Raising a lower bound with T1 and T2 operators, a few at a time: three C–H σ bonds of methyl hypochlorite with its C–H6 bond stretched to 1.80 Å

Methyl hypochlorite (CH₃ClO, SMILES COCl), with its C–H6 bond stretched from 1.09 to 1.80 Å. Bond lengths in Å: C–H4, C–H5 1.09. We keep 6 electrons in 6 localized RHF/6-31G* orbitals, and freeze the other 28. Filled in the mean field: 1 = σ(C–H5), 2 = σ(C–H4), 3 = σ(C–H6). Empty: 4 = σ*(C–H5), 5 = σ*(C–H4), 6 = σ*(C–H6).

Let a_p and b_p remove an up and a down electron from orbital p, and E_pq = a_p†a_q + b_p†b_q. Then H = Σ h_pq E_pq + ½ Σ (pq|rs) (E_pq E_rs − δ_qr E_ps) is defined by these rounded integrals, with h_pq = h_qp and (pq|rs) = (qp|rs) = (rs|pq). Any others are set to zero. That can drop small repulsion integrals, apart from their mean field, which we add to h. With that and the rounding, this H is only a model of the active space. Energies are in millihartree.
h11 = −2921, h22 = −2928, h33 = −2300, h44 = −2003, h55 = −2001, h66 = −2120, h12 = −161, h13 = −79, h14 = −305, h15 = −34, h16 = −17, h23 = −84, h24 = −36, h25 = −305, h26 = −20, h34 = −11, h35 = −10, h36 = −425, h45 = 17, h46 = 28, h56 = 4
(11|11) = 709, (11|22) = 408, (11|33) = 344, (11|44) = 643, (11|55) = 410, (11|66) = 381, (22|22) = 712, (22|33) = 346, (22|44) = 412, (22|55) = 642, (22|66) = 381, (33|33) = 500, (33|44) = 338, (33|55) = 338, (33|66) = 492, (44|44) = 637, (44|55) = 410, (44|66) = 376, (55|55) = 633, (55|66) = 374, (66|66) = 522
(12|12) = 14, (13|13) = 16, (14|14) = 156, (15|15) = 19, (16|16) = 21, (23|23) = 17, (24|24) = 20, (25|25) = 155, (26|26) = 22, (34|34) = 14, (35|35) = 15, (36|36) = 161, (45|45) = 20, (46|46) = 19, (56|56) = 20
(11|12) = 18, (11|14) = 10, (11|24) = 32, (11|25) = 92, (11|26) = −15, (11|34) = 27, (11|35) = −18, (11|36) = 117, (11|56) = −34, (22|12) = 17, (22|14) = 94, (22|15) = 30, (22|16) = −15, (22|25) = 13, (22|34) = −18, (22|35) = 31, (22|36) = 118, (22|46) = −31, (33|13) = 23, (33|14) = 65, (33|15) = −8, (33|16) = 24, (33|23) = 26, (33|24) = −9, (33|25) = 64, (33|26) = 25, (33|36) = −9, (33|45) = −17, (33|56) = 8, (44|12) = 11, (44|14) = −13, (44|24) = 24, (44|25) = 95, (44|26) = −8, (44|34) = 22, (44|35) = −11, (44|36) = 117, (44|56) = −26, (55|12) = 11, (55|14) = 96, (55|15) = 22, (55|16) = −9, (55|23) = −8, (55|25) = −11, (55|26) = −8, (55|34) = −11, (55|35) = 26, (55|36) = 116, (55|46) = −23, (66|13) = 19, (66|14) = 84, (66|16) = 19, (66|23) = 21, (66|25) = 84, (66|26) = 20, (66|36) = 9, (66|45) = −18
(12|14) = 10, (12|15) = 14, (12|24) = 14, (12|25) = 9, (12|45) = 12, (13|14) = 14, (13|16) = 17, (13|34) = 9, (13|46) = 13, (14|16) = 8, (14|25) = 41, (14|34) = −11, (14|36) = 43, (14|56) = −8, (15|16) = −10, (15|24) = 12, (15|45) = 16, (16|26) = 8, (16|34) = 11, (16|46) = 16, (23|24) = −8, (23|25) = 18, (23|26) = 18, (23|35) = 8, (23|56) = 12, (24|26) = −10, (24|45) = 17, (25|26) = 10, (25|35) = −13, (25|36) = 43, (25|56) = −9, (26|35) = 10, (26|45) = −8, (26|56) = 16, (34|46) = 15, (35|56) = 15, (36|45) = −8, (36|56) = −10

E₀ is the lowest energy of this finite-basis H for 6 electrons with total spin 0. ⟨H⟩ is linear in the moments γ_pq = ⟨E_pq⟩ and Γ(pq|rs) = ⟨E_pq E_rs⟩ − δ_qr γ_ps, the spin-free one- and two-electron reduced density matrices (RDMs). As H is real, we can take the state to be real, with γ_pq = γ_qp and Γ(pq|rs) = Γ(rs|pq) = Γ(qp|sr). Minimizing ⟨H⟩ over all values of the moments that meet a chosen set of necessary conditions is a semidefinite program, and gives a lower bound (the variational 2-RDM method, or bootstrap).

Our operators are the excitations E_pq, the triplet excitations M_pq = √6 b_p†a_q, the singlet pairs S_pq = b_q a_p + b_p a_q, the triplet pairs T_pq = √6 a_q a_p, the hole pairs S† and T†, and c_p = √2 a_p and c†. The square roots only clear fractions. Averaging a state over all directions of its spin leaves γ and Γ unchanged, so we always do so, for trial states too. Then γ and Γ determine the averages of our operators' products, through ⟨a_p†a_q⟩ = γ_pq/2, ⟨a_p†b_r†b_s a_q⟩ = [2Γ(pq|rs) + Γ(ps|rq)]/6 and ⟨a_p†a_r†a_s a_q⟩ = [Γ(pq|rs) − Γ(ps|rq)]/6, and the same with a and b exchanged.

The N-representability conditions that we impose are:
- Sum rules, two for the number of electrons and one for the total spin: Σ γ_pp = 6, Σ_r Γ(pq|rr) = 5γ_pq and Σ_r Γ(pr|rq) = −γ_pq.
- The square O†O has ⟨O†O⟩ ≥ 0 for every real combination O of the operators in a chosen basis, so that their moment matrix ⟨A†B⟩ is positive semidefinite. It has a block for each type of operator, and the constant 1 counts as type E. Complete blocks give the P (S, T), Q (S†, T†) and G (E, M) conditions.

For a cubic operator O, the three-body terms cancel in the anticommutator {O†, O} = O†O + OO†, which we take as its square. So ⟨{O†, O}⟩ ≥ 0 is one more condition on the same moments (Erdahl). Cubic operators in the basis get blocks of their own, with entries ⟨{A†, B}⟩. The blocks Ec and Ma hold the products E_pq c_r (spin 1/2) and M_pq a_r (spin 3/2), and if complete they give the T2 condition. Sc and Ta hold S_pq c_r (spin 1/2) and T_pq a_r (spin 3/2), and give T1. Not all are independent, as S_pq c_r + S_qr c_p + S_rp c_q = 0. As in the T2′ condition, block Ec can also take linear operators L′ and L″, through ⟨(O + L′)†(O + L′) + (O + L″)(O + L″)†⟩ ≥ 0. We still write this as ⟨{O†, O}⟩, counting L′ and L″ among O's terms and marking them, as in c1′ and c1″.

This H is small enough to diagonalize, so we do that first. To make a trial state, we take the main kets of the exact lowest state, and optimize and round their amplitudes. This trial state, which we don't normalize, gives an upper bound. In its kets, pq creates the singlet pair a_p†b_q† + a_q†b_p†, and pp creates a_p†b_p†.
ψ = 1000|11 22 33⟩ − 232|11 22 66⟩ − 88|11 33 55⟩ − 88|22 33 44⟩ + 22|22 44 66⟩ + 21|11 55 66⟩ − 18|14 25 33⟩ + 16|13 22 46⟩ + 13|11 23 56⟩ − 12|11 22 56⟩ − 10|11 23 55⟩ − 10|11 25 36⟩ − 10|11 33 66⟩ − 10|15 24 33⟩ − 9|14 22 36⟩ − 9|22 33 66⟩ + 8|11 22 36⟩ − 8|11 33 44⟩ − 8|11 33 56⟩ − 8|13 22 44⟩ − 8|13 22 66⟩ + 8|33 44 55⟩ − 7|11 22 55⟩ − 7|11 23 66⟩ − 7|22 33 55⟩ − 6|12 33 44⟩ − 6|12 33 55⟩ − 6|22 33 46⟩ − 5|11 22 44⟩ − 5|11 22 46⟩ + 5|11 33 46⟩ + 5|14 25 66⟩ + 5|22 33 56⟩ + 4|11 25 66⟩ + 4|11 35 66⟩ + 4|12 33 66⟩ + 4|14 22 66⟩ + 3|11 26 55⟩ − 3|14 22 33⟩ + 3|15 22 66⟩ − 2|11 23 46⟩ + 2|11 24 66⟩ + 2|11 44 66⟩ − 2|13 22 56⟩ − 2|13 46 55⟩ − 2|15 22 33⟩ + 2|15 24 66⟩ + 2|22 34 66⟩ + 2|22 55 66⟩ − 2|44 55 66⟩ − |11 36 55⟩ + |12 44 66⟩ + |12 55 66⟩ + |14 36 55⟩ − |23 44 56⟩ + |25 36 44⟩
Its energy is U ≈ −10153.578, and its correlation energy, counted from its first ket, is 75. The orbitals hold 1.98, 1.98, 1.89, 0.02, 0.02 and 0.11 electrons. By the gap we mean U minus the lower bound, and by a gain or loss a rise or fall of the lower bound. We also use E₀ to judge our progress and decide when to stop.

We start with every linear and quadratic operator in the basis. The bound is then −10159.05.

At each step we look for single operators or small groups that would rule out the current minimizer, and shortlist them, mainly by cheap estimates that use ψ. We try each candidate by solving again, and keep the one that raises the bound most per operator. Those that we show or work through are picked afterwards: the winner, and a sample that favours large gains and violations. Choices are made before rounding, and ties or very near ties are broken arbitrarily. Gains, losses and computed bounds follow from the rounded gaps, so a very small gain or loss shows as zero. Moments, matrix entries, weights and other diagnostics are each rounded from unrounded values, so they can disagree in the last digits, or show as zero when small. Numbers are computed in floating point unless they are called proved. Proved bounds are rounded outwards, and the windows between them come from the printed numbers, as do percentages. By the minimizer we mean the optimal moments, taken near their analytic centre if they aren't unique.

The dual solution is a certificate: it writes ⟨H⟩ as the bound plus nonnegative terms, such as weighted squares. A term's slack is its value in ψ, so the slacks add up to the gap and show where the bound, or ψ, falls short. In a tight certificate, an operator's square can therefore have a large weight only if the operator nearly annihilates ψ. A certificate's split into squares isn't unique, so squares that we quote in different places can come from different splits.

Step 1. The gap is 5.47. We try 28 candidates, and show 5.
Terms with most slack, taking at most one from each block: the square of E22 + 0.97 E55 + 0.93 E13 − 3.58 + … with weight 23 has 0.7; the square of M22 + 0.86 M55 − 0.52 M14 + 0.46 M66 + … with weight 65 has 0.42.
The off-diagonal moments that lower the minimizer's energy most, relative to ψ, are Γ(14|14) = −0.190 (−0.175 in ψ; coefficient 156 in ⟨H⟩, counting every term with this moment), Γ(25|25) = −0.188 (−0.174 in ψ; coefficient 155 in ⟨H⟩), Γ(36|36) = −0.450 (−0.439 in ψ; coefficient 161 in ⟨H⟩) and Γ(15|16) = 0.044 (0.009 in ψ; coefficient −20 in ⟨H⟩).
Gains from some candidates: M11a4, M23a6 and M31a6 → 0.29; M11a4 and M31a6 → 0.18; M11a4, M31a6 and M33a4 → 0.19; S11c6 and S13c4 → 0.07; S34c1 → 0.00.
A larger group can help where its members can't. So when progress is slow, we may also add many of a block's operators at once, and repeatedly drop those that the certificate needs least. Of the groups along the way that are small enough for one step (never over 14) and keep over 15% of the gain that the pruning starts with, we take the one that gains most per operator. Blocks that are hardly violated or lack fewer than four operators are left out. A dash means that the operators added gain too little to be worth pruning, or that pruning left no such group. In blocks Ec, Ma and Sc the pruning starts from only 64 of the missing operators.
block | lowest eigenvalue if complete | missing operators | gain from all | group left by pruning | its gain | per operator
Ec | −0.032 | 228 | 5.26 | E11c1, E31c3, E34c6, E36c4, E64c3, c1′ | 0.25 | 0.042
Ma | −0.024 | 90 | 4.31 | M11a4, M21a5, M22a4, M25a6, M31a6, M33a4, M35a6, M41a4, M42a5, M52a4, M52a5, M52a6, M61a3, M63a5 | 0.75 | 0.054
Sc | −0.032 | 90 | 4.29 | S11c3, S22c3, S33c1, S33c2, S34c1, S35c2, S44c2, S45c1, S46c3, S55c2, S55c3, S56c3, S66c1, S66c2 | 1.15 | 0.082
Ta | −0.010 | 20 | 0.50 | T13a4, T14a5, T14a6, T23a5, T24a5, T24a6, T25a6, T34a5, T34a6, T35a6 | 0.41 | 0.041
We keep M11a4, M23a6 and M31a6.

If a square averages to −v at the minimizer, forcing it up to zero should raise the bound by about kv²/2, where k is its stiffness. A new operator often gains more than that, since it allows other squares too. One extra solve gives the stiffness of every square: 1/k = gᵀ(∇²Φ)⁻¹g, where g is the gradient of that average with respect to the independent moments, and Φ = −μ Σ log det is the interior-point solver's barrier, summed over the blocks and scalar inequalities, at the central path's point with μ = gap/200.

Step 2. The gap is 5.18. We try 48 candidates, and show 9.
(a) For A = M33a4, B = M23a6 and C = M31a6,
⟨{A†, A}⟩ = 3γ33 − 3Γ(33|33) − Γ(33|44) − 2Γ(34|43) = 0.0084
⟨{A†, B}⟩ = −2Γ(23|46) − Γ(26|43) = −0.0008, ⟨{B†, B}⟩ = 3γ22 − 2Γ(22|33) − 2Γ(22|66) − Γ(23|32) − Γ(26|62) + Γ(33|66) − Γ(36|63) = 0.006
⟨{A†, C}⟩ = Γ(13|64) − Γ(14|63) = −0.0550, ⟨{B†, C}⟩ = −3Γ(13|23) = −0.020, ⟨{C†, C}⟩ = 3γ33 − 2Γ(11|33) + Γ(11|66) − Γ(13|31) − Γ(16|61) − 2Γ(33|66) − Γ(36|63) = 0.354
So O = A + 0.5B + 0.2C has ⟨{O†, O}⟩ = −0.0027, against 0.0091 in ψ.
Adding M33a4 would give the enlarged matrix the lowest eigenvalue −0.0030, whose eigenvector's square has stiffness 2200, which suggests a gain of 0.01. It gains 0.01.
(b) The minimizer has Γ(23|65) = −0.033 (−0.022 in ψ; coefficient 24 in ⟨H⟩). For A = M22a5 and B = M32a6,
⟨{A†, A}⟩ = 3γ22 − 3Γ(22|22) − Γ(22|55) − 2Γ(25|52) = 0.0004
⟨{A†, B}⟩ = −2Γ(23|65) − Γ(25|63) = 0.041, ⟨{B†, B}⟩ = 3γ33 − 2Γ(22|33) + Γ(22|66) − Γ(23|32) − Γ(26|62) − 2Γ(33|66) − Γ(36|63) = 0.35
So O = A − 0.1B has ⟨{O†, O}⟩ = −0.0043, against 0.0034 in ψ.
Adding M22a5 and M32a6 would give eigenvalue −0.0052 and stiffness 14000, so we expect 0.19. They gain 0.27, and separately they gain 0.00 and 0.02.
(c) The minimizer has γ66 = 0.113 (0.107 in ψ) and γ44 = 0.0214 (0.0190 in ψ). For A = T13a4, B = T13a6 and C = T34a6,
⟨{A†, A}⟩ = 6 − 3γ11 − 3γ33 − 3γ44 + Γ(11|33) + Γ(11|44) − Γ(13|31) − Γ(14|41) + Γ(33|44) − Γ(34|43) = −0.0011
⟨{A†, B}⟩ = −3γ46 + Γ(11|46) − Γ(14|61) + Γ(33|46) − Γ(34|63) = −0.0033, ⟨{B†, B}⟩ = 6 − 3γ11 − 3γ33 − 3γ66 + Γ(11|33) + Γ(11|66) − Γ(13|31) − Γ(16|61) + Γ(33|66) − Γ(36|63) = 0.001
⟨{A†, C}⟩ = −3γ16 − Γ(13|36) − Γ(14|46) + Γ(16|33) + Γ(16|44) = −0.0033, ⟨{B†, C}⟩ = 3γ14 + Γ(13|34) − Γ(14|33) − Γ(14|66) + Γ(16|64) = 0.000, ⟨{C†, C}⟩ = 6 − 3γ33 − 3γ44 − 3γ66 + Γ(33|44) + Γ(33|66) − Γ(34|43) − Γ(36|63) + Γ(44|66) − Γ(46|64) = 0.002
So O = A + 0.6B + 0.5C has ⟨{O†, O}⟩ = −0.0075, against 0.0022 in ψ.
Adding T13a4, T13a6 and T34a6 would give eigenvalue −0.0048 and stiffness 4700, so we expect 0.05. They gain 0.07, and separately they gain 0.00, 0.00 and 0.00.
Gains from other candidates: M21a5 → 0.05; M21a6 → 0.01; M41a4 → 0.03; M51a4 → 0.01; S23c6 and S33c5 → 0.04; T12a6, T24a5 and T25a6 → 0.05.
We keep M22a5 and M32a6.

Step 3. The gap is 4.91. We try 48 candidates, and show 9.
Slack in each block or other part of the certificate, leaving out any that rounds to zero: E 2.65, M 0.55, S 0.24, S† 0.65, T 0.24, T† 0.18, Ma 0.40.
(a) The minimizer has Γ(23|65) = −0.030 (−0.022 in ψ; coefficient 24 in ⟨H⟩). For A = M22a5, B = M23a6, C = M32a6 and D = M62a3,
⟨{A†, A}⟩ = 3γ22 − 3Γ(22|22) − Γ(22|55) − 2Γ(25|52) = 0.0039
⟨{A†, B}⟩ = Γ(23|56) − Γ(26|53) = −0.0012, ⟨{B†, B}⟩ = 3γ22 − 2Γ(22|33) − 2Γ(22|66) − Γ(23|32) − Γ(26|62) + Γ(33|66) − Γ(36|63) = 0.007
⟨{A†, C}⟩ = −2Γ(23|65) − Γ(25|63) = 0.0352, ⟨{B†, C}⟩ = −3Γ(23|23) = −0.0185, ⟨{C†, C}⟩ = 3γ33 − 2Γ(22|33) + Γ(22|66) − Γ(23|32) − Γ(26|62) − 2Γ(33|66) − Γ(36|63) = 0.349
⟨{A†, D}⟩ = −Γ(25|36) − 2Γ(26|35) = 0.108, ⟨{B†, D}⟩ = 3Γ(26|26) = −0.043, ⟨{C†, D}⟩ = −3Γ(36|36) = 1.346, ⟨{D†, D}⟩ = 3γ66 + Γ(22|33) − 2Γ(22|66) − Γ(23|32) − Γ(26|62) − 2Γ(33|66) − Γ(36|63) = 5.63
So O = A − 0.4B − 0.4C + 0.08D has ⟨{O†, O}⟩ = −0.0023, against 0.0052 in ψ.
Adding M62a3 would give eigenvalue −0.0022 and stiffness 17000, so we expect 0.04. It gains 0.13.
(b) The minimizer has Γ(33|44) = 0.028 (0.034 in ψ) and γ44 = 0.0216 (0.0190 in ψ). For A = S34c1,
⟨{A†, A}⟩ = 4 − 2γ11 − 2γ33 − 2γ44 + Γ(11|33) + Γ(11|44) + 2Γ(33|44) + 2Γ(34|43) = −0.0023
So O = A has ⟨{O†, O}⟩ = −0.0023, against 0.0020 in ψ.
Adding S34c1 would give eigenvalue −0.0023 and stiffness 2600, so we expect 0.01. It gains 0.01.
Gains from other candidates: M12a3 and M13a6 → 0.10; M13a6 → 0.07; M22a4 → 0.01; M32a5 and M33a5 → 0.07; M61a3 → 0.02; T13a4, T34a6 and T35a6 → 0.06; T25a6 → 0.00.
We keep M62a3, which takes two electrons from σ(C–H4) and σ(C–H6) and puts one into σ*(C–H6). The new certificate has M62a3 in the square of M22a5 + 0.95 M11a4 − 0.54 M23a6 + 0.04 M62a3 + …, with weight 65.

Step 4. The gap is 4.78. We try 50 candidates, and show 6.
Gains from some candidates: M13a6 → 0.03; M33a5 → 0.03; M41a2 → 0.05; M41a4, M43a6 and M63a4 → 0.17; M52a3 → 0.07; T12a5, T25a6 and T35a6 → 0.03.
We again add many operators at once and prune them. In blocks Ec, Ma and Sc the pruning starts from only 64 of the missing operators.
block | lowest eigenvalue if complete | missing operators | gain from all | group left by pruning | its gain | per operator
Ec | −0.032 | 228 | 4.57 | – | – | –
Ma | −0.025 | 84 | 3.62 | M11a6, M13a4, M31a4, M33a4, M35a6, M41a4, M42a4, M52a4, M52a5, M61a3, M61a4, M62a6, M63a4, M63a5 | 0.58 | 0.041
Sc | −0.030 | 90 | 3.60 | – | – | –
Ta | −0.011 | 20 | 0.44 | T12a4, T12a5, T13a4, T14a5, T14a6, T23a5, T24a5, T24a6, T34a5 | 0.31 | 0.034
We keep M52a3, which takes two electrons from σ(C–H4) and σ(C–H6) and puts one into σ*(C–H4).

Step 5. The gap is 4.71. We try 49 candidates, and show 8.
For A = M33a5, B = M32a6, C = M62a3 and D = M52a3,
⟨{A†, A}⟩ = 3γ33 − 3Γ(33|33) − Γ(33|55) − 2Γ(35|53) = 0.0088
⟨{A†, B}⟩ = Γ(23|65) − Γ(25|63) = −0.0517, ⟨{B†, B}⟩ = 3γ33 − 2Γ(22|33) + Γ(22|66) − Γ(23|32) − Γ(26|62) − 2Γ(33|66) − Γ(36|63) = 0.353
⟨{A†, C}⟩ = 2Γ(25|36) + Γ(26|35) = −0.157, ⟨{B†, C}⟩ = −3Γ(36|36) = 1.341, ⟨{C†, C}⟩ = 3γ66 + Γ(22|33) − 2Γ(22|66) − Γ(23|32) − Γ(26|62) − 2Γ(33|66) − Γ(36|63) = 5.63
⟨{A†, D}⟩ = 3Γ(25|35) = 0.074, ⟨{B†, D}⟩ = −3Γ(35|36) = 0.07, ⟨{C†, D}⟩ = 3γ56 − 2Γ(22|56) − Γ(25|62) − 2Γ(33|56) − Γ(35|63) = 0.00, ⟨{D†, D}⟩ = 3γ55 + Γ(22|33) − 2Γ(22|55) − Γ(23|32) − Γ(25|52) − 2Γ(33|55) − Γ(35|53) = 5.63
So O = A + 0.4B − 0.07C − 0.02D has ⟨{O†, O}⟩ = −0.0034, against 0.0067 in ψ.
Adding M33a5 would give eigenvalue −0.0056 and stiffness 2800, so we expect 0.04. It gains 0.06.
Other candidates:
add | lowest eigenvector of the enlarged matrix | eigenvalue −v | eigenvector's square in ψ | k | kv²/2 | gain
M13a6 | 0.8 M13a6 − 0.6 M11a4 − 0.1 M22a5 + 0.1 M31a6 + … | −0.0031 | 0.0044 | 4900 | 0.02 | 0.04
M13a6, M33a6 | 0.7 M13a6 − 0.5 M33a6 − 0.4 M11a4 − 0.3 M22a5 + … | −0.0050 | 0.0037 | 4000 | 0.05 | 0.12
M33a6, M43a4, M44a6 | 0.6 M33a6 − 0.6 M44a6 + 0.3 M22a5 + 0.3 M43a4 + … | −0.0050 | 0.0034 | 2600 | 0.03 | 0.08
M41a4, M63a4 | 0.9 M41a4 + 0.4 M11a4 − 0.1 M23a6 − 0.1 M63a4 + … | −0.0044 | 0.0026 | 11000 | 0.11 | 0.14
M42a3 | 0.7 M11a4 − 0.7 M23a6 − 0.1 M31a6 + 0.014 M42a3 + … | −0.00072 | 0.0038 | 43000 | 0.01 | 0.02
S34c1 | S34c1 | −0.0012 | 0.0020 | 2600 | <0.01 | 0.00
T12a4, T12a5, T14a6 | 0.6 T14a6 + 0.6 T12a5 + 0.5 T12a4 | −0.0048 | 0.0018 | 4700 | 0.05 | 0.06
We keep M41a4 and M63a4. The new certificate has M63a4 in the square of M41a4 + 0.95 M11a4 − 0.45 M23a6 − 0.11 M63a4 + …, with weight 36, and its cross terms with M63a4 supply 15 of the coefficient 26 of Γ(13|64) in ⟨H⟩.

Step 6. The gap is 4.57. We try 48 candidates, and show 9.
The minimizer has γ66 = 0.113 (0.107 in ψ) and γ55 = 0.0219 (0.0191 in ψ). For A = T25a6 and B = T35a6,
⟨{A†, A}⟩ = 6 − 3γ22 − 3γ55 − 3γ66 + Γ(22|55) + Γ(22|66) − Γ(25|52) − Γ(26|62) + Γ(55|66) − Γ(56|65) = 0.0003
⟨{A†, B}⟩ = −3γ23 + Γ(23|55) + Γ(23|66) − Γ(25|53) − Γ(26|63) = 0.0046, ⟨{B†, B}⟩ = 6 − 3γ33 − 3γ55 − 3γ66 + Γ(33|55) + Γ(33|66) − Γ(35|53) − Γ(36|63) + Γ(55|66) − Γ(56|65) = 0.003
So O = A − 0.8B has ⟨{O†, O}⟩ = −0.0051, against 0.0023 in ψ.
Adding T25a6 and T35a6 would give eigenvalue −0.0033 and stiffness 2600, so we expect 0.01. They gain 0.01.
Other candidates:
add | eigenvector | −v | in ψ | k | kv²/2 | gain
M13a6 | 0.8 M13a6 − 0.5 M11a4 − 0.1 M22a5 + 0.1 M31a6 + … | −0.0033 | 0.0042 | 4500 | 0.02 | 0.05
M21a5 | 0.8 M11a4 − 0.4 M22a5 + 0.2 M41a4 − 0.2 M21a5 + … | −0.0019 | 0.0028 | 27000 | 0.05 | 0.07
M33a5 | 0.8 M33a5 − 0.4 M22a5 + 0.4 M32a6 + 0.2 M23a6 + … | −0.0060 | 0.0047 | 2700 | 0.05 | 0.06
M34a6 | 0.8 M41a4 + 0.3 M11a4 − 0.3 M63a4 − 0.06 M34a6 + … | −0.0021 | 0.0033 | 15000 | 0.03 | 0.08
M42a5 | 0.8 M22a5 + 0.6 M42a5 − 0.2 M32a6 + 0.1 M41a4 + … | −0.0026 | 0.0030 | 5100 | 0.02 | 0.04
M52a4 | M41a4 − 0.2 M52a4 − 0.08 M63a4 + 0.03 M32a6 + … | −0.0020 | 0.0017 | 19000 | 0.04 | 0.06
T12a4, T13a4, T34a5 | 0.8 T13a4 + 0.6 T12a4 − 0.06 T34a5 | −0.0043 | 0.0020 | 2600 | 0.02 | 0.02
T13a5, T25a6, T35a6 | 0.7 T25a6 − 0.6 T35a6 − 0.1 T13a5 | −0.0043 | 0.0024 | 2700 | 0.02 | 0.02
We keep M34a6, which takes two electrons from σ*(C–H5) and σ*(C–H6) and puts one into σ(C–H6). The new certificate has M34a6 in the square of M11a4 + 0.98 M41a4 + 0.93 M22a5 − 0.04 M34a6 + …, with weight 38.

Step 7. The gap is 4.49. We try 48 candidates, and show 7.
The minimizer has Γ(66|66) = 0.109 (0.103 in ψ) and Γ(44|66) = 0.013 (0.004 in ψ). For A = M61a6, B = M43a6, C = M63a4 and D = M34a6,
⟨{A†, A}⟩ = 3γ66 − Γ(11|66) − 2Γ(16|61) − 3Γ(66|66) = 0.0105
⟨{A†, B}⟩ = −2Γ(13|46) − Γ(16|43) = 0.0026, ⟨{B†, B}⟩ = 3γ44 − 2Γ(33|44) + Γ(33|66) − Γ(34|43) − Γ(36|63) − 2Γ(44|66) − Γ(46|64) = 0.0060
⟨{A†, C}⟩ = Γ(13|64) − Γ(14|63) = −0.0523, ⟨{B†, C}⟩ = −3Γ(46|46) = −0.0276, ⟨{C†, C}⟩ = 3γ66 + Γ(33|44) − 2Γ(33|66) − Γ(34|43) − Γ(36|63) − 2Γ(44|66) − Γ(46|64) = 0.3520
⟨{A†, D}⟩ = −2Γ(14|36) − Γ(16|34) = 0.156, ⟨{B†, D}⟩ = −3Γ(34|34) = 0.082, ⟨{C†, D}⟩ = 3Γ(36|36) = −1.337, ⟨{D†, D}⟩ = 3γ33 − 2Γ(33|44) − 2Γ(33|66) − Γ(34|43) − Γ(36|63) + Γ(44|66) − Γ(46|64) = 5.63
So O = A + 0.6B + 0.6C + 0.1D has ⟨{O†, O}⟩ = −0.0032, against 0.0095 in ψ.
Adding M43a6 and M61a6 would give eigenvalue −0.0044 and stiffness 3500, so we expect 0.03. They gain 0.06, and separately they gain 0.05 and 0.01.
Other candidates:
add | eigenvector | −v | in ψ | k | kv²/2 | gain
M13a6 | 0.8 M13a6 − 0.5 M11a4 − 0.2 M22a5 − 0.1 M41a4 + … | −0.0035 | 0.0043 | 4800 | 0.03 | 0.05
M41a2 | 0.9 M22a5 + 0.4 M11a4 + 0.2 M41a4 + 0.013 M41a2 + … | −0.00089 | 0.0018 | 90000 | 0.04 | 0.07
M43a6 | 0.8 M41a4 − 0.6 M43a6 − 0.3 M63a4 + 0.2 M23a6 + … | −0.0027 | 0.0024 | 7300 | 0.03 | 0.05
M51a2 | 0.8 M11a4 + 0.4 M22a5 − 0.3 M23a6 − 0.012 M51a2 + … | −0.00078 | 0.0020 | 80000 | 0.02 | 0.06
S44c2, S45c1 | S45c1 + 0.2 S44c2 | −0.0023 | 0.0023 | 4700 | 0.01 | 0.01
T12a6, T25a6, T35a6 | 0.8 T25a6 − 0.6 T35a6 − 0.06 T12a6 | −0.0030 | 0.0021 | 2800 | 0.01 | 0.01
We keep M41a2, which takes two electrons from σ(C–H5) and σ(C–H4) and puts one into σ*(C–H5).

Step 8. The gap is 4.42. We try 48 candidates, and show 4.
Gains from some candidates: M13a6 → 0.05; M33a6 → 0.06; T12a4, T12a5 and T14a6 → 0.05; T13a4, T34a6 and T35a6 → 0.03.
We again add many operators at once and prune them. In blocks Ec, Ma and Sc the pruning starts from only 64 of the missing operators.
block | lowest eigenvalue if complete | missing operators | gain from all | group left by pruning | its gain | per operator
Ec | −0.030 | 228 | 4.21 | – | – | –
Ma | −0.025 | 79 | 3.26 | M11a5, M12a4, M21a4, M23a5, M31a2, M31a4, M32a5, M33a4, M33a5, M42a5, M52a4, M52a5, M61a4, M62a5 | 0.65 | 0.046
Sc | −0.028 | 90 | 3.24 | – | – | –
Ta | −0.012 | 20 | 0.42 | T12a4, T12a5, T13a4, T14a5, T14a6, T23a5, T24a5, T24a6, T25a6, T34a5, T34a6 | 0.33 | 0.030
We keep M33a6, which takes two electrons from σ(C–H6) and σ*(C–H6) and puts one into σ(C–H6).

Step 9. The gap is 4.36. We try 48 candidates, and show 8.
add | eigenvector | −v | in ψ | k | kv²/2 | gain
M12a4 | 0.7 M11a4 − 0.6 M22a5 − 0.3 M23a6 + 0.3 M12a4 + … | −0.0022 | 0.0036 | 18000 | 0.04 | 0.06
M13a6 | 0.8 M13a6 − 0.4 M33a6 − 0.4 M11a4 − 0.3 M22a5 + … | −0.0049 | 0.0039 | 3200 | 0.04 | 0.08
M21a5 | 0.8 M11a4 − 0.5 M22a5 + 0.3 M41a4 − 0.1 M21a5 + … | −0.0010 | 0.0026 | 37000 | 0.02 | 0.03
M41a3 | 0.6 M33a6 + 0.6 M11a4 + 0.4 M22a5 + 0.021 M41a3 + … | −0.0017 | 0.0014 | 21000 | 0.03 | 0.10
M52a5 | 0.8 M22a5 + 0.5 M52a5 + 0.2 M33a6 + 0.1 M11a4 + … | −0.00084 | 0.0021 | 28000 | 0.01 | 0.03
S34c6, S44c2, S45c1 | 0.9 S45c1 + 0.4 S34c6 + 0.2 S44c2 | −0.0032 | 0.0021 | 5000 | 0.03 | 0.02
T12a5, T14a6 | 0.8 T14a6 + 0.7 T12a5 | −0.0026 | 0.0017 | 4100 | 0.01 | 0.02
T13a4, T14a6, T34a6 | 0.7 T13a4 + 0.6 T34a6 − 0.4 T14a6 | −0.0029 | 0.0015 | 5600 | 0.02 | 0.03
We keep M41a3, which takes two electrons from σ(C–H5) and σ(C–H6) and puts one into σ*(C–H5).

Step 10. The gap is 4.26. We try 48 candidates, and show 8.
add | eigenvector | −v | in ψ | k | kv²/2 | gain
M12a4 | 0.7 M11a4 − 0.6 M22a5 + 0.3 M12a4 − 0.3 M23a6 + … | −0.0024 | 0.0037 | 16000 | 0.05 | 0.06
M13a6 | 0.8 M13a6 − 0.4 M11a4 − 0.4 M33a6 − 0.3 M22a5 + … | −0.0050 | 0.0040 | 3200 | 0.04 | 0.08
M21a4, M21a5, M22a4 | 0.7 M21a4 + 0.6 M22a4 − 0.2 M41a4 + 0.2 M21a5 + … | −0.0051 | 0.0037 | 3800 | 0.05 | 0.11
M32a5, M42a5 | 0.6 M42a5 + 0.6 M32a5 + 0.5 M22a5 − 0.1 M23a6 + … | −0.0032 | 0.0029 | 2600 | 0.01 | 0.04
M32a5, M42a5, M53a5 | 0.6 M42a5 + 0.5 M22a5 + 0.4 M32a5 − 0.4 M53a5 + … | −0.0046 | 0.0040 | 2600 | 0.03 | 0.06
M33a5 | 0.7 M33a5 + 0.5 M32a6 − 0.4 M22a5 + 0.3 M23a6 + … | −0.0046 | 0.0052 | 3000 | 0.03 | 0.04
M52a5 | 0.8 M22a5 + 0.5 M52a5 + 0.2 M11a4 + 0.2 M33a6 + … | −0.00070 | 0.0018 | 32000 | 0.01 | 0.03
S23c5, S24c5, S26c5 | 0.7 S26c5 + 0.5 S23c5 − 0.5 S24c5 | −0.0042 | 0.0030 | 3000 | 0.03 | 0.03
We keep M13a6, which takes two electrons from σ(C–H6) and σ*(C–H6) and puts one into σ(C–H5). Since M13a6 puts an electron into the nearly full σ(C–H5), and its adjoint puts an electron into the nearly full σ(C–H6), both nearly annihilate ψ, and its square averages to only 0.0038 there. The new certificate has M13a6 in the square of M22a5 + 0.87 M11a4 + 0.75 M41a4 + 0.43 M33a6 − 0.41 M13a6 + …, with weight 33, and its cross terms with M13a6 supply 23 of the coefficient 38 of Γ(13|66) in ⟨H⟩.

Step 11. The gap is 4.18. We try 48 candidates, and show 6.
Gains from some candidates: M12a3 → 0.04; M12a4 → 0.04; M12a6 → 0.02; M33a5 → 0.04; M51a2 → 0.05; S23c5, S24c5 and S26c5 → 0.04.
We again add many operators at once and prune them. In blocks Ec, Ma and Sc the pruning starts from only 64 of the missing operators.
block | lowest eigenvalue if complete | missing operators | gain from all | group left by pruning | its gain | per operator
Ec | −0.031 | 228 | 3.97 | – | – | –
Ma | −0.023 | 76 | 3.02 | M11a5, M12a4, M13a4, M21a4, M21a5, M22a4, M23a5, M31a4, M32a5, M33a4, M33a5, M61a3, M61a4, M62a5 | 0.79 | 0.056
Sc | −0.027 | 90 | 3.00 | S11c3, S15c2, S22c1, S33c1, S33c2, S44c1, S45c2, S46c1, S46c3, S55c1, S55c2, S56c3, S66c1, S66c2 | 0.32 | 0.023
Ta | −0.011 | 20 | 0.39 | T13a4, T14a5, T23a5, T24a5, T24a6, T25a6, T34a5, T34a6, T35a6 | 0.27 | 0.030
We keep M11a5, M12a4, M13a4, M21a4, M21a5, M22a4, M23a5, M31a4, M32a5, M33a4, M33a5, M61a3, M61a4 and M62a5.

Step 12. The gap is 3.39. We try 31 candidates, and show 5.
Slack by part: E 1.44, M 0.31, S 0.15, S† 0.52, T 0.18, T† 0.12, Ma 0.67.
Terms with most slack: the square of E36 − 0.89 E33 + 0.79 E14 + 2.23 + … with weight 21 has 0.34; the square of M22a5 − 0.89 M33a5 − 0.49 M32a6 − 0.42 M11a5 + … with weight 32 has 0.23.
Gains from some candidates: M21a2 → 0.12; M31a2 → 0.07; M51a4 → 0.10; M52a4 → 0.07; T12a5 and T14a6 → 0.06.
We again add many operators at once and prune them. In blocks Ec and Sc the pruning starts from only 64 of the missing operators.
block | lowest eigenvalue if complete | missing operators | gain from all | group left by pruning | its gain | per operator
Ec | −0.025 | 228 | 3.18 | – | – | –
Ma | −0.020 | 62 | 2.23 | M11a6, M22a6, M63a6 | 0.40 | 0.13
Sc | −0.022 | 90 | 2.27 | – | – | –
Ta | −0.0090 | 20 | 0.39 | T12a4, T12a5, T12a6, T13a5, T13a6, T14a6, T25a6 | 0.25 | 0.036
We keep M11a6, M22a6 and M63a6.
Along the way we also measured M11a6 and M22a6 together, which would have gained 0.30. That is more per operator than our choice, but we passed them over for gaining too little in all.

Step 13. The gap is 2.989. We try 31 candidates, and show 6.
Gains from some candidates: M12a5 → 0.072; M22a3 → 0.040; M31a2 → 0.119; M42a5 → 0.070; M51a4, M51a5 and M64a5 → 0.189; T12a5 and T14a6 → 0.050.
We again add many operators at once and prune them. In blocks Ec and Sc the pruning starts from only 64 of the missing operators.
block | lowest eigenvalue if complete | missing operators | gain from all | group left by pruning | its gain | per operator
Ec | −0.021 | 228 | 2.784 | – | – | –
Ma | −0.017 | 59 | 1.830 | M51a2, M51a4, M52a6 | 0.283 | 0.094
Sc | −0.017 | 90 | 1.883 | – | – | –
Ta | −0.0076 | 20 | 0.337 | T12a5, T12a6, T14a6, T25a6 | 0.121 | 0.030
We keep M31a2, which takes two electrons from σ(C–H5) and σ(C–H4) and puts one into σ(C–H6).

With 32 operators added, the bound is −10156.448 and the gap is 2.870. We stop here to keep the program small.

To judge what completing one block would gain, we can add up kv²/2 over the negative eigenvectors that it would have at the last minimizer:
block | lowest eigenvalue | Σ kv²/2 | gain
Ec | −0.018 | 9.0 | 2.665
Ma | −0.015 | 2.2 | 1.711
Sc | −0.017 | 2.4 | 1.765
Ta | −0.0057 | 0.31 | 0.233
Completing every cubic block would leave a gap of 0.204.

Call an orbital full if it holds over 1.5 electrons in ψ, empty if under 0.5, and otherwise half-full. This is what the bound loses when a whole class of operators is taken out of the basis, leaving aside the constant and any linear operators:
block | takes electrons from | puts them into | operators | loss
Ma | empty, full | full | 20 | 2.40
Ma | full, full | full | 1 | 0.119
Ma | empty, empty | full | 1 | 0.088
Ma | full, full | empty | 5 | 0.94
Ma | empty, full | empty | 5 | 0.58

The sum-of-squares certificate for the conditions that we chose, rounded to rational numbers and verified in exact arithmetic, proves E₀ ≥ −10156.448. These are some of its main squares:
weight | operator | slack
304 | E14 + 0.27 E25 + 0.23 E36 − 0.65 + … | 0.12
150 | E22 + 0.96 E55 + 0.47 E33 − 2.85 + … | 0.20
85 | S33† + 0.23 S66† + 0.19 S23† + 0.18 S13† + … | 0.05
63 | M22a6 + 0.91 M11a6 − 0.2 M33a5 − 0.18 M32a6 + … | 0.10
52 | M33a4 + 0.91 M22a4 + 0.34 M31a6 + 0.21 M21a5 + … | 0.13
51 | M33a5 + 0.93 M11a5 + 0.34 M12a4 + 0.33 M32a6 + … | 0.17
The sum E22 + E55 counts the electrons in σ(C–H4) and σ*(C–H4) together, and that number fluctuates much less than its parts: its variance is 0.0022 in ψ, against 0.035 for E22 alone.
To see why S33† and S66† go together, note that S33†|11 22 66⟩ = S66†|11 22 33⟩. These kets have amplitudes −232 and 1000 in ψ, so they cancel in S33† + 0.23 S66†. Its square averages to 0.0020 in ψ, against 0.21 for S33† alone.
Since M12a4 takes an electron from the nearly empty σ*(C–H5), and its adjoint puts an electron into the nearly full σ(C–H4), both nearly annihilate ψ, and its square averages to only 0.10 there.

With the trial state, we have proved −10156.448 ≤ E₀ ≤ −10153.577, a window of 2.871, or 3.8% of ψ's correlation energy. Our earlier diagonalization gave E₀ ≈ −10153.703, so the lower bound is off by 2.745 and the upper by 0.126.